A particle in a decomino

· · A · · · ·
B C D E F G H
I · · J · · ·

A to J are unit squares. Bound the lowest eigenvalue λ of the continuum −∇² in the lettered region, with ψ = 0 on its walls. Which shared edges matter most to the lower bound?

Bounds are rounded outwards (lower ones down, upper ones up). Gaps, losses and percentages come from the printed bounds.

Enlarging the region lowers λ, so the enclosing 7×3 box gives λ ≥ π²(1/49 + 1/9) ≥ 1.298. Rounding it into a disc of the same area 10 also lowers it (Faber–Krahn), so λ ≥ 2.4048²π/10 ≥ 1.816. Along a wall-to-wall chord of length ℓ, the kinetic energy is at least π²/ℓ² per unit probability. Summed over the axis-parallel chords through a point, 1/ℓ² is 1/49 + 1/4 = 53/196 in B, D and E; 1/49 + 1 = 50/49 in C, F, G and H; 1/4 + 1 = 5/4 in A, I and J. So λ ≥ 53π²/196 ≥ 2.668.

The inscribed 7×1 rectangle BCDEFGH gives λ ≤ 50π²/49 ≤ 10.08. A better trial state mixes the normalized ground states of four rectangles, each extended by zero: u₁ on BCDEFGH (7×1, level 10.08), u₂ on AD (1×2, level 12.34), u₃ on BI (1×2, level 12.34) and u₄ on EJ (1×2, level 12.34). Where they overlap, (∫uᵢuⱼ, ∫∇uᵢ·∇uⱼ) is (0.259, 0.692) for u₁u₂; (0.0639, 0.171) for u₁u₃; (0.287, 0.768) for u₁u₄. These are rounded to the safe side, and ψ = 10u₁ + 4u₂ + u₃ + 5u₄ has ∫ψ² ≥ 192.698 and ∫|∇ψ|² ≤ 1661.86, so λ ≤ 8.625.

Hersch's method gives each shared edge its own number p, and adds p∫ψ² over that edge to the energy on one side and −p∫ψ² on the other, which changes nothing in total. Each square then separates into intervals with these Robin coefficients at their ends (∞ at walls), and λ is at least the lowest square's level. The table gives each interval's two coefficients and its ground state, with rounded constants and coordinates measured within the square, and adds up the exact levels, each rounded down.

square | x ends: ground state | y ends: ground state | level ≥
A | (∞, ∞): sin(πx) | (−1.9, ∞): sinh(1.80(1−y)) | 9.86 − 3.24 = 6.62
B | (∞, −0.6): sin(1.05x) | (1.9, ∞): sin(2.27(1−y)) | 1.10 + 5.14 = 6.24
C | (0.6, −1.8): cosh(1.85x + 0.34) | (∞, ∞): sin(πy) | −3.41 + 9.86 = 6.45
D | (1.8, 0): cos(1.04(1−x)) | (∞, 1.9): sin(2.27y) | 1.09 + 5.14 = 6.23
E | (0, 1.9): cos(1.06x) | (1.9, ∞): sin(2.27(1−y)) | 1.12 + 5.14 = 6.26
F | (−1.9, 1.9): exp(−1.9x) | (∞, ∞): sin(πy) | −3.61 + 9.86 = 6.25
G | (−1.9, 1.9): exp(−1.9x) | (∞, ∞): sin(πy) | −3.61 + 9.86 = 6.25
H | (−1.9, ∞): sinh(1.80(1−x)) | (∞, ∞): sin(πy) | −3.24 + 9.86 = 6.62
I | (∞, ∞): sin(πx) | (∞, −1.9): sinh(1.80y) | 9.86 − 3.24 = 6.62
J | (∞, ∞): sin(πx) | (∞, −1.9): sinh(1.80y) | 9.86 − 3.24 = 6.62

Hence λ ≥ 6.23, set by D. Subdividing tightens this. Each row below uses the optimal p on its grid for the lower bound, and Rayleigh–Ritz with piecewise biquadratic functions for the upper one. Graded parts grow as 1:3:5:… from both ends.

parts per side | numbers p | functions | lower | upper | gap/upper | time
1 | 9 | 19 | 6.32 | 7.53 | 16% | 6 ms
2 equal | 58 | 117 | 6.61 | 7.43 | 11% | 20 ms
4 equal | 276 | 553 | 6.95 | 7.35 | 5.4% | 30 ms
8 equal | 1192 | 2385 | 7.14 | 7.32 | 2.5% | 0.1 s
8 graded | 1192 | 2385 | 7.217 | 7.302 | 1.2% | 0.1 s
16 graded | 4944 | 9889 | 7.274 | 7.299 | 0.34% | 0.7 s

The certificate's 6.23 closes 77% of the gap between the chords' 2.668 and the upper bound 7.299.

The undivided squares give 6.325 with optimal p. Here one edge at a time is held at p = 0, a plain Neumann cut, and the others are re-optimized.

edge | size of its best p | λ ≥ | loss
A–D | 1.97 | 4.828 | 1.497
E–J | 1.97 | 4.831 | 1.494
E–F | 1.88 | 5.734 | 0.591
C–D | 1.84 | 5.736 | 0.589
B–I | 1.97 | 6.303 | 0.022
F–G | 1.88 | 6.314 | 0.011
D–E | 0.01 | 6.319 | 0.006
B–C | 0.60 | 6.320 | 0.005
G–H | 1.97 | 6.325 | <0.001